Boundary terms in a cluster bound for the Emery model on the CuO₂ plane

Spin-½ holes move on an infinite two-dimensional lattice with sites A, B and C in each cell. A is copper, and the rest oxygen. Each cell's bonds, with the far end's cell offset in brackets, are of two types:
  α (Cu–O): A–B, A–C, B–A(1,0), C–A(0,1), with t = 1
  β (O–O): B–C, B–C(1,0), C–B(0,1), B–C(1,−1), with t = 0.5
Coordination numbers are 4 for A, and 6 for B and C.

  H = −Σ_bonds t T_ij + Σ_sites [U d_i + ε n_i],

with T_ij = Σ_σ (c†_iσ c_jσ + h.c.), n_i = n_i↑ + n_i↓ and d_i = n_i↑ n_i↓. Here U = 8, ε = 0 on A; U = 3, ε = 4 on B and C. There are n = 1/3 holes per site, or 1 per cell, and e is the ground-state energy per site.

Take the cluster A00 B00 C00 A01 B01, with sites numbered 1 to 5 in that order. Sites are named by position, so B10 is site B of cell (1,0). Which equalities between the means of equivalent operators raise its lower bound on e most, starting from equal weights?

Bounds are rounded outwards (lower ones down, upper ones up). Gaps and percentages come from the printed numbers.

Averaging a ground state over the lattice's symmetries keeps its energy and gives equivalent terms equal means. The equivalent sites are B ~ C. So if a cluster operator h has the same total coefficient, for each type of term, as one cell of H − μ Σ n_i, then 3e − μ = ⟨h⟩, which is at least the lowest level λ of h over all sectors of particle number and Sᶻ. Each bound has its own best μ, and a cluster's means refer to a mixture of the lowest states of h with the right density. The cluster has the bonds α 12 13 34 45, β 23 35. Equal weights give
  h = −(T_12 + T_13 + T_23 + T_34 + T_35 + T_45) + 4(d_1 + d_4) + 2(d_2 + d_3 + d_5) + (8/3)(n_2 + n_3 + n_5) − μ[(2/3)(n_2 + n_3 + n_5) + 0.5(n_1 + n_4)],
and e ≥ −0.6087 at μ ≈ −1.39. The largest sector has 100 states. Some of the means that should agree are (uncertified)
  d_2 0.002, d_3 0.017;
  n_2 0.123, n_3 0.298;
  T_12 0.547, T_13 0.789.

Upper bounds come from trial states. Uncorrelated sites, filled at random so as to minimize just the on-site terms, have energy 0. A Hartree–Fock state in a doubled cell (local spins up to 0.39, hardly any net spin) gives e ≤ −0.3481. Separate strips holding 13/16 of the bonds, in matrix-product states of bond dimension 50, give e ≤ −0.3079. A gap is the distance from a lower bound to −0.3481, relative to the energy 0.3481 gained over the uncorrelated sites.

If operators F and G are equivalent in the lattice, a multiple of F − G may be added to h, and the best one forces ⟨F⟩ = ⟨G⟩. Below, operators are averaged over the permutations generated by (1 4)(2 5). We write X_ij = Σ_σ (c†_iσ c_jσ + h.c.) n_i,−σ, Y_ij = Σ_σ (c†_iσ c_jσ + h.c.)(n_i,−σ − n_j,−σ)² and R_kij = c†_k↑ c†_k↓ (c_i↓ c_j↑ + c_j↓ c_i↑) + h.c. For the five types of operator whose means disagree most, among simple ones on up to three orbitals, imposing just the most violated relation gives
  T_13 − T_12, with mean 0.242: e ≥ −0.5822;
  n_3 − n_2, with mean 0.175: e ≥ −0.5639;
  Y_13 − Y_12, with mean 0.154: e ≥ −0.5580;
  X_31 − X_21, with mean 0.100: e ≥ −0.5765;
  n_1 n_3 − n_1 n_2, with mean 0.077: e ≥ −0.5553.
Each step below makes such trials and keeps the best, reoptimizing all coefficients. An arrow is a translation, and ~ another symmetry.
step | F | G | their sites | ⟨F⟩, ⟨G⟩ before | both after | lower bound | its rise as a share of the starting gap
1 | n_1 n_3 | n_1 n_2 | A00 C00 ~ A00 B00 | 0.097, 0.020 | 0.061 | −0.5553 | 20%
2 | n_3 | n_2 | C00 ~ B00 | 0.228, 0.172 | 0.181 | −0.5469 | 3.2%
3 | T_12 | T_13 | A00 B00 ~ A00 C00 | 0.633, 0.624 | 0.630 | −0.5441 | 1.1%
4 | R_312 | R_213 | C00 A00 B00 ~ B00 A00 C00 | 0.059, 0.033 | 0.052 | −0.5405 | 1.4%

Steps 1 and 4 bring in operators that h did not contain. Rounded to three decimals, the final certificate, at μ = −1.12, adds to h
  −0.771(n_1 n_3 − n_1 n_2) + 6.04(n_3 − n_2) + 2.427(T_12 − T_13) + 0.764(R_312 − R_213).
With 0, 1, 2, … holes the lowest levels are about 0.00, −0.501, −0.501, 0.17, 0.95, 3.44, 6.11, 9.90, 14.77, 25.14, 36.72. The proved minimum gives e ≥ [−0.5015 − 1.12]/3 = −0.5405.

Optimizing the weights of H's terms imposes 3 relations and gives −0.5410. Whole families, with S_i the spin at i, P_ij = c†_i↑ c†_i↓ c_j↓ c_j↑ + h.c. and S_ij = ½ c†_i σ c_j + h.c. (σ being the Pauli matrices), add to that:
family | more relations | lower bound | share of that gap closed
+ n_i n_j | 1 | −0.5405 | 0.3%
+ S_i·S_j | 1 | −0.5405 | 0.3%
+ X_ij | 3 | −0.5405 | 0.3%
+ n_k T_ij | 1 | −0.5405 | 0.3%
+ S_k·S_ij | 1 | −0.5405 | 0.3%
+ R_kij | 1 | −0.5405 | 0.3%
+ Y_ij | 1 | −0.5406 | 0.2%
+ the families on up to two orbitals together | 11 | −0.5405 | 0.3%
+ the families on up to three orbitals together | 17 | −0.5405 | 0.3%
The single families' largest mismatches at the optimized weights are n_1 n_2 0.059 against n_1 n_3 0.057; S_1·S_3 −0.043 against S_1·S_2 −0.044; X_12 0.083 against X_13 0.081; n_2 T_13 0.066 against n_3 T_12 0.065; S_3·S_12 −0.049 against S_2·S_13 −0.050; R_312 0.052 against R_213 0.051; Y_12 0.135 against Y_13 0.132.
The families P_ij, n_i d_j, d_i d_j, d_k T_ij, n_k S_i·S_j and d_k S_i·S_j, with eight relations in all, gain next to nothing alone and have no row. The last row took <0.1 s from a warm start, and the four chosen relations reach 100% of its gain over their starting point.

The gap 0.1924 of the best bound splits among the terms of H by the difference of their uncertified means:
term | coefficient per site | mean in the bound | in the best trial state | part of the gap
d_i on A | 8/3 | 0.01460 | 0.00494 | −0.026
d_i on B and C | 2 | 0.00580 | 0.00287 | −0.006
n_i on B and C | 8/3 | 0.18363 | 0.10723 | −0.204
T_ij on α bonds | −4/3 | 0.62943 | 0.42427 | 0.274
T_ij on β bonds | −2/3 | 0.36219 | 0.13092 | 0.154

Result: −0.5405 ≤ e ≤ −0.3481, a gap of 55%. The lower bound comes from step 4, as worked above.